Concavity in a coupling for the quantum Fredrickson–Andersen model on an open chain of four sites

The bonds ⟨ij⟩ are 1–2, 2–3, 3–4. Each site is 0 or 1 (excited, at energy δ), and at least one is excited. A site flips with amplitude −g times its number of excited neighbours. Bound the lowest eigenvalue E(δ) over the whole range given, and at its midpoint the ground-state mean O of dH/dδ, which is the number of excited sites.
  (a) g = 1; 1 ≤ δ ≤ 3
  (b) g = 1; 9 ≤ δ ≤ 15

Bounds are rounded outwards (lower ones down, upper ones up). Percentages come from the rounded numbers as printed.

(a) No off-diagonal element is positive, so by Perron–Frobenius some ground state is nonnegative and has every symmetry. Up to the site permutation (1 4)(2 3), the amplitudes (with their weights) are ψ₁ on 1000 (2), ψ₂ on 0100 (2), ψ₃ on 1100 (2), ψ₄ on 1010 (2), ψ₅ on 1001 (1), ψ₆ on 0110 (1), ψ₇ on 1110 (2), ψ₈ on 1101 (2), ψ₉ on 1111 (1). The weight w counts the configurations that share an amplitude. H is symmetric for the squared norm Σ wψ², and ⟨H⟩ = Σ wψ(Hψ)/Σ wψ². On the amplitudes, H acts as
  (Hψ)₁ = δψ₁ − ψ₃
  (Hψ)₂ = δψ₂ − ψ₃ − ψ₆
  (Hψ)₃ = −ψ₁ − ψ₂ + 2δψ₃ − ψ₇
  (Hψ)₄ = 2δψ₄ − 2ψ₇ − ψ₈
  (Hψ)₅ = 2δψ₅ − 2ψ₈
  (Hψ)₆ = −2ψ₂ + 2δψ₆ − 2ψ₇
  (Hψ)₇ = −ψ₃ − 2ψ₄ − ψ₆ + 3δψ₇ − ψ₉
  (Hψ)₈ = −ψ₄ − ψ₅ + 3δψ₈ − 2ψ₉
  (Hψ)₉ = −2ψ₇ − 4ψ₈ + 4δψ₉

For any positive ψ, the lowest level is a weighted average of the entry-by-entry ratios Hψ/ψ, as the overlap of ψ with that nonnegative ground state shows. So the least ratio is a lower bound (Barta). Barta's bound at the two ends:
  at δ = 1, ψ = (15, 41, 34, 47, 26, 59, 56, 42, 53) gives Hψ = (−19, −52, −44, −60, −32, −76, −72, −53, −68) and E ≥ −22/17 ≥ −1.30
  at δ = 3, ψ = (6, 15, 6, 2, 1, 9, 3, 1, 1) gives Hψ = (12, 30, 12, 5, 4, 18, 7, 4, 2) and E ≥ 2
A minimum of linear functions is concave, so in between E lies above the chord through these bounds: E ≥ −2.95 + 1.65δ.

The trial state (6, 15, 8, 4, 1, 12, 6, 2, 3) gives
  E ≤ [−96 − 600 − 432 − 112 − 4 − 504 − 372 − 44 − 60 + (72 + 450 + 256 + 64 + 2 + 288 + 216 + 24 + 36)δ]/(72 + 450 + 128 + 32 + 1 + 144 + 72 + 8 + 9) = (−2224 + 1408δ)/916,
so 0.350 ≤ E(2) ≤ 0.65. The midpoint's ground state is a trial state at both ends, so E(midpoint ± s) ≤ E(midpoint) ± sO. Thus (2 − 0.65) ≤ O ≤ (0.65 + 1.3), or 1.350 ≤ O ≤ 1.950. Numerically (uncertified) E(2) ≈ 0.644 and O ≈ 1.530, so the range is 39% of |O|.

(b) Now
  (Hψ)₁ = δψ₁ − ψ₃
  (Hψ)₂ = δψ₂ − ψ₃ − ψ₆
  (Hψ)₃ = −ψ₁ − ψ₂ + 2δψ₃ − ψ₇
  (Hψ)₄ = 2δψ₄ − 2ψ₇ − ψ₈
  (Hψ)₅ = 2δψ₅ − 2ψ₈
  (Hψ)₆ = −2ψ₂ + 2δψ₆ − 2ψ₇
  (Hψ)₇ = −ψ₃ − 2ψ₄ − ψ₆ + 3δψ₇ − ψ₉
  (Hψ)₈ = −ψ₄ − ψ₅ + 3δψ₈ − 2ψ₉
  (Hψ)₉ = −2ψ₇ − 4ψ₈ + 4δψ₉

Barta's bound at the two ends:
  at δ = 9, ψ = (24, 58, 9, 1, 1, 13, 2, 1, 1) gives Hψ = (207, 500, 78, 13, 16, 114, 29, 23, 28) and E ≥ 250/29 ≥ 8.62
  at δ = 15, ψ = (22, 52, 5, 1, 1, 7, 1, 1, 1) gives Hψ = (325, 768, 75, 27, 28, 104, 30, 41, 54) and E ≥ 192/13 ≥ 14.76
The chord gives E ≥ −0.587 + 1.023δ, with its left end kept and its slope rounded down.

The trial state (4, 8, 1, 0, 0, 1, 0, 0, 0) gives
  E ≤ [−8 − 32 − 24 − 16 + (32 + 128 + 4 + 2)δ]/(32 + 128 + 2 + 1) = (−80 + 166δ)/163,
so 11.689 ≤ E(12) ≤ 11.74. The ends then give (14.76 − 11.74)/3 ≤ O ≤ (11.74 − 8.62)/3, or 1.006 ≤ O ≤ 1.040. Numerically E(12) ≈ 11.719 and O ≈ 1.023, so the range is 3.3% of |O|.